An electron in a hexagonal nanocrystal with 25 facets

In nm, the crystal is cut out by z ≥ −4, x ≤ 5, x + z ≤ 6, 2x − z ≤ 11 and x + 2z ≤ 11, with their images under rotations by 60° about z. Bound the lowest eigenvalue λ of the continuum −∇² with hard walls, and the confinement energy 38.1λ/m meV for an effective mass of m = 0.2 electron masses.

Bounds are rounded outwards (lower ones down, upper ones up). Gaps, percentages and energies in meV come from the printed bounds.

facet | copies | corners | area | distance from (0, 0, 0) | copies×area/distance
z = −4 | 1 | (−7/2, −7√3/6, −4), (0, −7√3/3, −4), (7/2, −7√3/6, −4), (7/2, 7√3/6, −4), (0, 7√3/3, −4), (−7/2, 7√3/6, −4) | 49√3/2 | 4 | 49√3/8
x = 5 | 6 | (5, −5√3/3, −1), (5, 5√3/3, −1), (5, 5√3/3, 1), (5, −5√3/3, 1) | 20√3/3 | 5 | 8√3
x + z = 6 | 6 | (5, −5√3/3, 1), (5, 5√3/3, 1), (1, √3/3, 5), (1, −√3/3, 5) | 8√6 | 3√2 | 16√3
2x − z = 11 | 6 | (7/2, −7√3/6, −4), (7/2, 7√3/6, −4), (5, 5√3/3, −1), (5, −5√3/3, −1) | 17√15/4 | 11√5/5 | 255√3/22
x + 2z = 11 | 6 | (1, −√3/3, 5), (1, √3/3, 5), (0, 0, 11/2) | √15/6 | 11√5/5 | 5√3/11

The volume is 98√3/3 + 200√3/3 + 96√3 + 187√3/2 + 11√3/3 = 585√3/2, and a ball of that volume has a lower level (Faber–Krahn), so λ ≥ 0.4035. A trial state that is constant on scaled copies of the surface gives λ ≤ π²Σ(area/distance)/(3×volume) ≈ π²×73.041/(3×506.62), at most 0.4744.

The section at height z has the area S = 121√3/2 + 11√3 z + √3 z²/2 for −4 ≤ z ≤ −1, 50√3 for −1 ≤ z ≤ 1, 72√3 − 24√3 z + 2√3 z² for 1 ≤ z ≤ 5 and 242√3 − 88√3 z + 8√3 z² for 5 ≤ z ≤ 11/2. By Faber–Krahn in the plane it costs at least V = (2.4048255…)²π/S, so the lowest level of −f″ + Vf is a lower bound. With each slab's least V, integrate −f″ + Vf = 0.376f downwards from f(11/2) = 0:

down to z | largest S | V ≥ | −f′/f
5 | 3.464 | 5.24 | 2.75
4.5 | 7.794 | 2.33 | 1.64
4 | 13.86 | 1.31 | 1.18
3.5 | 21.65 | 0.839 | 0.894
3 | 31.18 | 0.582 | 0.691
2.5 | 42.44 | 0.428 | 0.534
2 | 55.43 | 0.327 | 0.401
1.5 | 70.148 | 0.259 | 0.285
1 | 86.60 | 0.209 | 0.175
0.5 | 86.60 | 0.209 | 0.083
0 | 86.60 | 0.209 | −0.0019
−0.5 | 86.60 | 0.209 | −0.087
−1 | 86.60 | 0.209 | −0.179
−1.5 | 86.60 | 0.209 | −0.290
−2 | 78.16 | 0.232 | −0.426
−2.5 | 70.148 | 0.259 | −0.617
−3 | 62.57 | 0.290 | −0.959
−3.5 | 55.43 | 0.327 | −1.90
−4 | 48.71 | 0.372 | −37

With no node, λ ≥ 0.376. Among states even under x → −x and y → −y, Liu's Crouzeix–Raviart bound (11542 faces) puts the first two levels above 0.394 and 0.804. Given the second, Lehmann–Goerisch turns each Ritz upper bound into a lower one, here with polynomials on 76 tetrahedra:

degree | functions | lower | upper | gap/upper | time
2 | 83 | 0.413 | 0.438 | 5.7% | 10 ms
3 | 301 | 0.42517 | 0.42608 | 0.21% | 30 ms
4 | 738 | 0.42556 | 0.42578 | 0.052% | 80 ms
6 | 2573 | 0.425674 | 0.425704 | 0.0070% | 0.4 s

With 0.425674 ≤ λ ≤ 0.425704, the energy is 81.0908 to 81.0967 meV, of which Faber–Krahn proves 95% and the slices 88%. The lowest level that is odd under x → −x lies in [0.8200, 0.8211], by the same method, so it is 75.11 to 75.33 meV higher.